Bose–Hubbard model on the honeycomb lattice at fixed chemical potential: moment bootstrap

Each site of the infinite honeycomb lattice holds any number of bosons, n = b†b. A site has 3 neighbours.
H = −Σ_⟨ij⟩ (b_i†b_j + h.c.) + (5/2) Σ n_i(n_i − 1) − (9/2) Σ n_i.
Bound e, the lowest energy per site over all particle numbers.

Bounds and proved ranges are rounded outwards (lower ends down, upper ends up). Gaps come from the rounded bounds.

For a first lower bound, dropping (b_i − b_j)†(b_i − b_j) ≥ 0 from every bond leaves (5/2)n(n − 1) − (15/2)n on each site. For n = 0, 1, 2, … this convex function starts 0, −15/2, −10, −15/2, 0, so e ≥ −10.

Trial states give the upper bounds −7.448 from a mean-field product with ⟨n⟩ = 1.82 and |⟨b⟩| = 1.24; −7.514 from a product of clusters of 4 sites.

The bootstrap works with the moments of a large periodic lattice's ground state, which stays a ground state when averaged over the space group, complex conjugation and the global phase. Let 1 be a neighbour of site 0, and average over the choices. Then
e = −(9/2)⟨n⟩ + (5/2)⟨b†²b²⟩ − 3⟨b₀†b₁⟩.
Minimizing this under constraints that the ground state obeys gives a lower bound. For any operators O, the matrix ⟨O†O′⟩ is positive (positivity), and ⟨[H, O]⟩ = 0 (stationarity). As no O can lower the energy, the matrix G(O, O′) = ½⟨O†[H, O′] + O′†[H, O]⟩ is positive too (stability). For example,
G(b, b) = (9/2)⟨n⟩ − 5⟨b†²b²⟩ + 3⟨b₀†b₁⟩
G(b†, b†) = −9/2 + (11/2)⟨n⟩ + 5⟨b†²b²⟩ − 3⟨b₀†b₁⟩
G(n, n) = 3⟨b₀†b₁⟩
G(b², b²) = 4⟨b†²b²⟩ − 10⟨b†³b³⟩ + 6⟨b₀†²b₀b₁⟩
G(b†b², b†b²) = −½⟨b†²b²⟩ − (21/2)⟨b†³b³⟩ − 5⟨b†⁴b⁴⟩ + 6⟨b₀†²b₀b₁⟩ + 3⟨b₀†³b₀²b₁⟩
G(b†², b†²) = −8 + 44⟨n⟩ + 56⟨b†²b²⟩ + 10⟨b†³b³⟩ − 12⟨b₀†b₁⟩ − 6⟨b₀†²b₀b₁⟩
G(b, b†b²) = −½⟨b†²b²⟩ − 5⟨b†³b³⟩ + 3⟨b₀†²b₀b₁⟩

The first rung is positivity for the operators 1, b₀², b₀³, and b, b† and n on site 0 and its 3 neighbours. Later rungs add stationarity and stability, which grow with the moments in use, and these groups of operators with their adjoints (not counting any that the first rung has):
hops (24 operators): b_i†b_j, n_j on bonds with an end within one step
far (30 operators): b within three steps
two-step (18 operators): b_i†b_k for two-step paths that contain site 0
cubics (104 operators): b_i, n_i b_i, n_i b_j, b_i†b_j² on the hops' bonds
pairs (37 operators): b_i², b_i b_j there
quartics (55 operators): b_i†²b_i², b_i†²b_i b_j, n_i n_j there
integers: ⟨O†(n₀ − m)(n₀ − m − 1)O′⟩ is positive, for m = 0…3 and O of degree 2 or less
Each dual certificate is checked in interval arithmetic. Its residual is controlled by a priori bounds ⟨b†ᵏbᵏ⟩ ≤ 2.5, 3.8, 4.5, 4.4, … for k = 1, 2, …, which follow from G(bᵏ, bᵏ) ≥ 0.

Each row keeps the earlier constraints. Where there was a choice, the first column shows the gap that each candidate would leave, and the best was taken. Gaps to −7.514 are relative to the size of the best trial state's hopping energy, which is 4.64.
gap if added | added | moments | largest matrix | e ≥ | gap | seconds (other candidates excluded)
– | first rung | 7 | 5 | −10.001 | 54% | 0.02
– | stationarity and stability | 11 | 5 | −10.001 | 54% | 0.02
hops 9.8%, far 54%, two-step 31%, cubics 18%, pairs 54%, quartics 40%, integers 54% | hops | 111 | 29 | −7.970 | 9.8% | 0.1
far 9.8%, two-step 8.6%, cubics 6.4%, pairs 7.1%, quartics 5.5%, integers 9.8% | quartics | 316 | 84 | −7.767 | 5.5% | 0.8
far 5.5%, two-step 4.8%, cubics 4.6%, pairs 5.5%, integers 5.2% | cubics | 1182 | 84 | −7.727 | 4.6% | 6
far 4.4%, two-step 4.2%, pairs 4.6%, integers 4.5% | two-step | 1360 | 102 | −7.709 | 4.2% | 8
far 3.9%, pairs 4.2%, integers 4.2% | far | 1470 | 102 | −7.695 | 3.9% | 11
pairs 3.9%, integers 3.9% | integers | 1560 | 102 | −7.693 | 3.9% | 13
– | pairs | 1641 | 102 | −7.693 | 3.9% | 13
The last rung has 117 stationarity equations. Its gap is 6.4% without stability, 6.4%* without quartics, 4.9% without hops, 4.7% without cubics, 4.3% without two-step, 4.2% without far and still 3.9% without any one of stationarity, integers or pairs. An asterisk means that the solver stalled short of the optimum, and the entry is the best that was certified with those constraints or some of them.

Some optimal moments of the first and last rungs follow. They are uncertified, and quantities at an optimum use their unrounded values. Extremizing a moment on the last rung, with the energy held below the best trial state's, proves a range for it. A dash marks a first-rung moment that isn't in e, or a range that wasn't calculated.
moment | first rung | last rung | proved range
⟨n⟩ | 2.00 | 1.84 | 1.72 to 1.93
⟨b†²b²⟩ | 2.00 | 2.12 | 1.79 to 2.38
⟨b₀†b₁⟩ | 2.00 | 1.58 | 1.41 to 1.65
⟨n₀n₁⟩ | – | 3.250 | –
⟨b†³b³⟩ | – | 1.309 | –
At the last optimum, G(b, b†b²)² ≤ G(b, b) G(b†b², b†b²) reads 0.675² ≤ 2.39 × 2.55. The density is strictly between 1 and 2, which excludes a Mott insulator of integer filling. In all, −7.693 ≤ e ≤ −7.514. Fitted to the last rung's moments, the operator A ≈ b₀ + 0.71n₀b₀ − 0.61 Σ_j b_j + 0.087n₀ Σ_j b_j − 0.15 Σ_j n_j b_j has ⟨A†A⟩ = 0.011 before rounding, against 1.8 for its first term alone, so its square is a nearly tight constraint.

With stationarity, stability, hops, quartics and cubics added, at other chemical potentials:
coefficient of Σ n | e ≥ | trial state's e | ⟨n⟩
−2 | −3.79 | −3.61 | 1.16 to 1.44
−13/4 | −5.60 | −5.39 | 1.42 to 1.70
−23/4 | −10.19 | −9.95 | 1.95 to 2.21
−7 | −12.97 | −12.72 | 2.21 to 2.46